Certifying the spin gap of a C₁₁H₁₁ anion with one square in the Pariser–Parr–Pople model

The neutral parent is C₁₁H₁₁, with the SMILES [CH2]C(=C)C1=CC(=C([CH2])[CH2])C1=C. Its 11 carbons, numbered in that order, have one π orbital each, and the 11 bonds are 1–2–3, 4–5–6–7–8, 10–11, 2–4, 4–10, 6–10 and 7–9. The Hamiltonian is H = −t Σ hᵢⱼ + U Σ nᵢ↑nᵢ↓ + Σ Vᵢⱼ(nᵢ − 1)(nⱼ − 1), where hᵢⱼ = Σσ (c†ᵢσ cⱼσ + h.c.) hops along a bond. Here t = 2.4 eV and U = 11.26 eV. The geometry is idealized as flat, with bonds of 1.4 Å, regular rings, radial bonds from the rings and 120° angles in the chains; 1–2–4–5 and 5–6–7–9 are trans. The last sum has each pair of atoms once. At r Å apart, Vᵢⱼ is Ohno's form U/√(1 + (Ur/14.4)²) rounded to 0.01 eV, which at the shortest distances gives 7.59 eV at 1.40 Å, 6.11 eV at 1.98 Å and 5.25 eV at 2.425 Å.

For 12 π electrons in this finite lattice model, E(S) is the lowest energy with total spin S. Which spin lies lowest, and by how much?

Bounds are rounded outwards (lower ones down, upper ones up). Gaps and ratios come from the rounded numbers.

The Hückel levels are ±5.838, ±4.157, ±3.111, ±1.522 and 0 (three times) eV, so 12 free electrons leave an open shell, with four in the three orbitals at 0 eV. That level is spanned by |1⟩ − |3⟩, |1⟩ − |4⟩ + |6⟩ − |8⟩ and |1⟩ − |4⟩ + |6⟩ − |9⟩. The table has the first four of the six possible spins.

S | multiplets | free electrons | E(S) ≤ (Lanczos vector)
0 | 60,984 | −29.26 | −11.9229
1 | 98,010 | −29.26 | −11.8838
2 | 45,375 | −27.73 | −10.7989
3 | 8,470 | −23.10 | −7.6959

The trial states suggest Δ = E(1) − E(0) ≈ 0.0391 eV, but a positive lower bound on Δ needs a lower bound on E(1) above −11.9229 eV. We minimize ⟨H⟩ over moments for which ⟨A†B⟩ is a positive semidefinite matrix, and verify the dual solution in interval arithmetic. The sector enters as ⟨A†Z⟩ = 0 for Z = Σnᵢ − 12 and the total Sᶻ − S and S⁺, which annihilate a multiplet's top state. Moments are averaged over the symmetry (1↔9, 2↔7, 3↔8, 4↔6). Rung 0 draws A and B from 1, cᵢσ, nᵢ, nᵢ↑nᵢ↓, cᵢ↑cᵢ↓ and the spins Sᵢ, and each later rung adds a family, all together with adjoints, spin-rotated images and i ↔ j.

rung | added | moments | seconds | E(0) ≥ | E(1) ≥ | Δ ≥ | Δ ≤
0 | – | 227 and 412 | 0.5 | −19.4040 | −19.4040 | −7.4811 | 7.5202
1 | nᵢ↓cᵢ↑ on the 11 atoms | 316 and 590 | 0.6 | −16.6169 | −16.0733 | −4.1504 | 4.7331
2 | c†ᵢσ cⱼσ′ and cᵢσ cⱼσ′ on the 11 bonds | 666 and 1514 | 6.2 | −14.3370 | −13.9054 | −1.9825 | 2.4532
3 | Sᶻᵢcⱼ↑ + S⁻ᵢcⱼ↓ on the 11 bonds | 949 and 2080 | 10 | −13.5136 | −13.2721 | −1.3492 | 1.6298
4 | nᵢcⱼ↑ on the 11 bonds | 1394 and 2987 | 26 | −13.1426 | −12.9369 | −1.0140 | 1.2588
5 | c†ⱼ↓cᵢ↑cᵢ↓ on the 11 bonds | 1992 and 4184 | 51 | −13.0011 | −12.7877 | −0.8648 | 1.1173

No rung proves Δ > 0: the last leaves 0.9039 eV between the bounds on E(1), which is 23 times the expected gap. The differences of each rung's two lower bounds, 0.5436, 0.4316, 0.2415, 0.2057 and 0.2134 eV from rung 1 on, are only estimates. At rung 3, a rotation-invariant mixture with only ⟨S²⟩ ≥ 2 has 949 moments and gives E(1) ≥ −13.5253 eV, a loss of 0.2532 eV. Keeping Sᶻ = 1 but dropping the condition on S⁺ gives −13.2805 eV, a loss of 0.0084 eV.

Some uncertified moments at rung 5, beside the symmetry-averaged trial states', are:

moment | S = 0, optimum | S = 0, trial | S = 1, optimum | S = 1, trial
⟨Sᶻ₁⟩ | 0.000 | 0.000 | 0.219 | 0.288
⟨Sᶻ₂⟩ | 0.000 | 0.000 | −0.030 | −0.047
⟨Sᶻ₃⟩ | 0.000 | 0.000 | 0.210 | 0.270
⟨Sᶻ₄⟩ | 0.000 | 0.000 | 0.082 | −0.008
⟨Sᶻ₅⟩ | 0.000 | 0.000 | 0.017 | −0.010
⟨Sᶻ₁₀⟩ | 0.000 | 0.000 | −0.001 | −0.003
⟨Sᶻ₁₁⟩ | 0.000 | 0.000 | 0.022 | 0.005
⟨h₁₂⟩ | 1.163 | 1.137 | 1.157 | 1.141
⟨h₂₃⟩ | 1.169 | 1.159 | 1.169 | 1.168
⟨h₂₄⟩ | 0.894 | 0.907 | 0.890 | 0.890
⟨h₄₅⟩ | 1.094 | 1.147 | 1.074 | 1.149
⟨h₄,₁₀⟩ | 0.674 | 0.612 | 0.691 | 0.612
⟨h₁₀,₁₁⟩ | 1.583 | 1.648 | 1.558 | 1.647
electrons per orbital at −3.111 | 1.953 | 1.945 | 1.948 | 1.939
electrons per orbital at −1.522 | 1.894 | 1.894 | 1.895 | 1.891
electrons per orbital at 0.000 | 1.267 | 1.292 | 1.249 | 1.298
electrons per orbital at 1.522 | 0.192 | 0.143 | 0.262 | 0.138

For the plain Hubbard model on the same graph, in units of t, the first rungs give these lower bounds on Δ.

model | E(0) ≤ | E(1) ≤ | difference | rung 1 | rung 2 | rung 3
Hubbard, U = 1t | −9.347 | −9.339 | 0.008 | −0.218 | −0.195 | −0.081
Hubbard, U = 2t | −6.900 | −6.883 | 0.017 | −0.625 | −0.524 | −0.232
Hubbard, U = 4t | −2.913 | −2.889 | 0.024 | −1.224 | −1.003 | −0.515